Weighted clusters for the spin-1/2 XXZ model on the dice lattice, Δ = 1.5

Spins 1/2 sit on the infinite dice lattice (the dual of the tiling 3.6.3.6). Its 2D cell has three sites (A, B1, B2), and B1(1,0) is B1 shifted by (1,0) cells. Each cell's six bonds are equivalent, with J = 1: A–B1, A–B1(1,0), A–B1(0,1), A–B2, A–B2(−1,0), A–B2(0,−1).
H = Σ J (SˣᵢSˣⱼ + SʸᵢSʸⱼ + Δ SᶻᵢSᶻⱼ) counts each bond once, with Δ = 1.5 and ħ = 1. Bound the ground-state energy per site, e.

Bounds are rounded outwards (lower ones down, upper ones up). Unless stated otherwise, gaps and percentages come from the printed numbers.

Let t be the mean of ⟨SˣSˣ + SʸSʸ⟩ over the bonds and z that of ⟨SᶻSᶻ⟩ over the bonds. Then e = 2t + 3z. One bond splits by its total Sᶻ, with levels −0.875, 0.125, 0.375. Term by term, e ≥ −2 × 0.875 = −1.7500.

Any state bounds e from above. These repeat a unit along the given cell vectors, perhaps with commuting or disjoint gates on top, so that interval arithmetic can evaluate them on the infinite lattice.
optimized unit | repeated by | e ≤
three unentangled spins | (1,0) (0,1) | −0.75 + 10⁻⁶
three spins with 6 commuting gates exp(−iθSᶻSᶻ), one a bond, in local axes | (1,0) (0,1) | −0.8384
one 15-site cluster | (2,−3) (1,1) | −0.8158
one 12-site cluster joined by three 4-site gates | (2,0) (0,2) | −0.8432

For Anderson's cluster bound, spread one cell's total couplings, 6 for t and 9 for z, over the matching terms in a cluster, to make an operator W. Averaged over its symmetry copies, ⟨W⟩ = 3e in the ground state, so e ≥ λ/3 for its lowest eigenvalue λ. The weights can be tuned, and other terms added with weights that cancel over equivalent places, since neither changes that average. These are six of 49 clusters tried with tuned weights, each the best trade-off of bound and simplicity in its size range, except V, picked as a weaker contrast:
I, A with four of its six neighbours: A, B2(−1,0), B2(0,−1), B1(1,0), B1(0,1)
II, A with its six neighbours: A, B1, B2, B1(1,0), B1(0,1), B2(−1,0), B2(0,−1)
III, A with its six neighbours and two further sites: A, B1, B2(−1,0), B2(0,−1), B2, B1(1,0), B1(0,1), A(−1,0), A(0,−1)
IV, A with its six neighbours and four further sites: A, B1, B2(−1,0), B2(0,−1), B2, B1(1,0), B1(0,1), A(1,−1), A(−1,1), A(−1,0), A(0,−1)
V, a hexagon with six of its 13 neighbours: A, B1, A(−1,0), B1(−1,1), A(−1,1), B1(0,1), B2, B2(0,−1), B2(−2,0), B2(−1,1), B2(−1,−1), B2(−2,1)
VI, A with its six neighbours and six further sites: A, B1, B2, B1(1,0), B1(0,1), B2(−1,0), B2(0,−1), A(1,0), A(−1,0), A(0,1), A(0,−1), A(1,−1), A(−1,1)

The table has certified lower bounds on e, with the number of free weights in brackets. The gap is from a row's best bound to the best trial state's energy, relative to that energy's magnitude, 0.8432.
cluster | sites | bonds | equal weights | tuned weights | added pair terms | added four-site terms | gap | seconds
I | 5 | 4 | −0.9401 | none free | none free | none free | 11% | <0.1
II | 7 | 6 | −0.8716 | none free | none free | none free | 3.4% | 0.1
III | 9 | 10 | −0.9275 | −0.8574 (10) | −0.8543 (28) | not run | 1.3% | 0.6
IV | 11 | 14 | −0.9384 | −0.8514 (14) | −0.8471 (44) | not run | 0.46% | 4
V | 12 | 12 | −0.9238 | −0.9110 (2) | −0.9063 (8) | not run | 7.5% | 0.9
VI | 13 | 18 | −0.9285 | −0.8477 (2) | −0.8468 (4) | not run | 0.43% | 1
On VI, tuned weights close 95% of the gap from −0.9285 and added pair terms 1.1%. The 11 sites of IV beat the 12 of V by 0.0592.

Number the sites of IV from 1 to 11. Each row's terms share its weight evenly.
for | terms | equal weight | mean in a ground state of that W | tuned weight
t | 1–2 | 3/7 | −0.126 | 0.75
t | 1–3, 1–4 | 6/7 | −0.127 | 1.53
t | 1–5 | 3/7 | −0.150 | 0.91
t | 1–6, 1–7 | 6/7 | −0.127 | 1.6
t | 2–10, 2–11 | 6/7 | −0.215 | 0.31
t | 3–9, 4–8 | 6/7 | −0.191 | 0.23
t | 3–10, 4–11 | 6/7 | −0.233 | 0.41
t | 6–8, 7–9 | 6/7 | −0.309 | 0.26
z | 1–2 | 9/14 | −0.167 | 2.03
z | 1–3, 1–4 | 9/7 | −0.167 | 4.19
z | 1–5 | 9/14 | −0.193 | 0.48
z | 1–6, 1–7 | 9/7 | −0.164 | 2.24
z | 2–10, 2–11 | 9/7 | −0.192 | 0.17
z | 3–9, 4–8 | 9/7 | −0.173 | 0.76
z | 3–10, 4–11 | 9/7 | −0.199 | −0.14
z | 6–8, 7–9 | 9/7 | −0.221 | −0.73
Equal weights let t be −0.309 on 6–8 but −0.126 on the equivalent 1–2. Tuning gives these two terms the weights 0.13 and 0.75, and both means become −0.107 in a mixture of the tuned W's lowest states. For total Sᶻ = 1/2, 3/2, 5/2, 7/2, 9/2, W's lowest levels are −2.5540, −2.5547, −2.5425, −2.5116, −2.4626, and no other sector goes below the least of them. With these rounded weights, interval Cholesky factorization proves W ≥ −2.5548, so e ≥ −0.8516. The table's −0.8514 comes from a separate certificate, with the weights tuned to seven decimals.

That optimum still tells apart operators that the lattice makes equivalent. Added terms equalize the sets (a), (b) and (c) in turn, each the best of up to four tried, using nine of the 30 further free weights.
set | added terms | mean just before its turn | weight
(a) | SˣSˣ + SʸSʸ on 2–6, 2–7 | 0.027 | 0.319
(a) | SˣSˣ + SʸSʸ on 3–4 | 0.022 | −0.976
(a) | SˣSˣ + SʸSʸ on 3–5, 4–5 | 0.029 | 0.412
(a) | SˣSˣ + SʸSʸ on 6–7 | 0.029 | 0.245
(b) | SˣSˣ + SʸSʸ on 1–8, 1–9 | 0.038 | −0.078
(b) | SˣSˣ + SʸSʸ on 1–10, 1–11 | 0.043 | −0.017
(b) | SˣSˣ + SʸSʸ on 8–11, 9–10 | 0.059 | 0.084
(b) | SˣSˣ + SʸSʸ on 10–11 | 0.060 | 0.011
(c) | Sᶻ₂Sᶻ₆, Sᶻ₂Sᶻ₇ | 0.216 | 0.993
(c) | Sᶻ₃Sᶻ₄ | 0.214 | −1.716
(c) | Sᶻ₃Sᶻ₅, Sᶻ₄Sᶻ₅ | 0.217 | 0.048
(c) | Sᶻ₆Sᶻ₇ | 0.218 | 0.675
The 16 earlier weights are now 0.658, 1.706, 1.009, 1.323, 0.118, 0.509, 0.584, 0.093, 1.906, 3.638, 0.128, 3.403, −0.091, 0.376, 0.037, −0.397. With this rounding, W ≥ −2.5473, so e ≥ −0.8491, a gain of 0.0025. With unrounded weights, the three steps bring 33%, 25% and 42% of the gain. The table's −0.8471 comes from a separate certificate, with all 44 free weights tuned to seven decimals.

The best lower bound is the table's entry for VI with added pair terms, whose certificate isn't printed. So −0.8468 ≤ e ≤ −0.8432, which is 0.0932 to 0.0968 below the unentangled state's −0.75. Quantum Monte Carlo on 972 sites at temperature 1/40 gives an uncertified −0.8440 ± 0.0001, 78% of the way from the lower bound to the upper.
uncertified mean | optimum of cluster VI | best trial state | difference × coefficient in e
t | −0.1016 | −0.0910 | 0.0212
z | −0.2145 | −0.2204 | −0.0177
The last column adds up to 0.0035, which differs from cluster VI's gap of 0.0036 owing to rounding.

Retuning cluster IV, without added terms, at other values of Δ gives these bounds, beside its uncertified means:
Δ | e ≥ | t | z
0 | −0.5647 | −0.28 | −0.04
0.5 | −0.6094 | −0.28 | −0.05
1 | −0.6667 | −0.22 | −0.11
2 | −1.0741 | −0.08 | −0.23
2.5 | −1.3085 | −0.06 | −0.24
3.5 | −1.7914 | −0.04 | −0.24
Used as a trial state at another Δ, the original ground state has energy e + (2z)(Δ − 1.5), which can't be below that row's bound. Since e ≤ −0.8432, Δ = 2 gives z ≥ (−1.0741 + 0.8432)/1 ≥ −0.231 and Δ = 1 gives z ≤ (−0.6667 + 0.8432)/(−1) ≤ −0.176.